A Delsarte–Yudin test of the axes through an eigenspace embedding of the Sylvester graph as a ground state of 1/r³ on ℝP⁹

N = 36 undirected axes in ℝ¹⁰ act as classical particles. Two at an angle θ have the distance r = sin θ. The energy E sums 1/r³ over all 630 pairs, and E₀ is its minimum. The candidate is the axes through the vertices of the Sylvester graph, which is distance-regular with intersection array {5, 4, 2; 1, 1, 4}, projected on the eigenspace −1 of its adjacency matrix and normalized.

Bounds are rounded outwards (lower ones down, upper ones up). Unlike other decimals, differences from a bound (also as percentages) use its printed value.

A vertex has 5, 20, 10 others at graph distances 1, 2, 3. The eigenvalue equation for the inner products t_i at distance i reads 5t₁ = −1, 1 + 4t₂ = −t₁, t₁ + 2t₂ + 2t₃ = −t₂, so they are −1/5, −1/5, 2/5. Their squares sum to 18/5 over all vertices, which confirms the dimension 36/(18/5) = 10. For axes these inner products are squared.

With t = cos²θ, a pair has f(t) = 1/(1 − t)^(3/2). The zonal polynomials of ℝP⁹ are P₁ = (10t − 1)/9, P₂ = (56t² − 24t + 1)/33, P₃ = (1344t³ − 1120t² + 210t − 5)/429, … Decimals are calculated from unrounded values, and then rounded.
t | partners n | f | P₁ | P₂ | P₃
1/25 | 25 | 1.06315 | −1/15 | 27/6875 | 8823/2234375
4/25 | 10 | 1.29892 | 1/15 | −293/6875 | 28297/2234375
So E/N = ½ Σ n f = 19.784. The candidate's structure factors S_k = 1 + Σ n P_k are S₁ = 0, S₂ = 84/125, S₃ = 547584/446875, so it's a 1-design. Any configuration's S_k are sums of squares, and for h = Σ c_k P_k,
2E/N = 36c₀ − h(1) + Σ n (f − h) + Σ_(k≥1) c_k S_k.
A bound needs h ≤ f and c₁, c₂, … ≥ 0.

Interpolating f at its own 1/25, 1/25, 4/25, 4/25 gives Newton coefficients 1.06315, 1.66117, 2.52982, 3.55341, and h = 1.22448 + 2.64827 P₁ + 2.73321 P₂ + 1.13423 P₃. It proves E₀/N ≥ 18.170, and misses the candidate by (c₂S₂ + c₃S₃)/2 ≈ 1.61.

With S₁ = 0 the 35 partners have the mean t = 13/175, so Jensen's inequality suggests a tangent nearby. At t = 1/13, f = 1.12757 and f′ = 1.8323, so the tangent is h = 1.16985 + 1.64907 P₁. The slack f − h = (t − 1/13)² f⁽²⁾(ξ)/2 is nonnegative, like every derivative of f. Hence E₀/N ≥ (36c₀ − h(1))/2 ≈ (36 × 1.16985 − 2.81892)/2, and
19.647 ≤ E₀/N ≤ 19.784.

These bounds differ by 0.137, which is 7.0% of the 1.95 saved over random positions. Of the slack, 29.7% comes from t = 1/25 and 70.3% from t = 4/25. The candidate is not a ground state: numerical descent reaches a verified E/N ≤ 19.688, which is below the candidate's E/N by 0.0960, or 70% of the gap. So 19.647 ≤ E₀/N ≤ 19.688.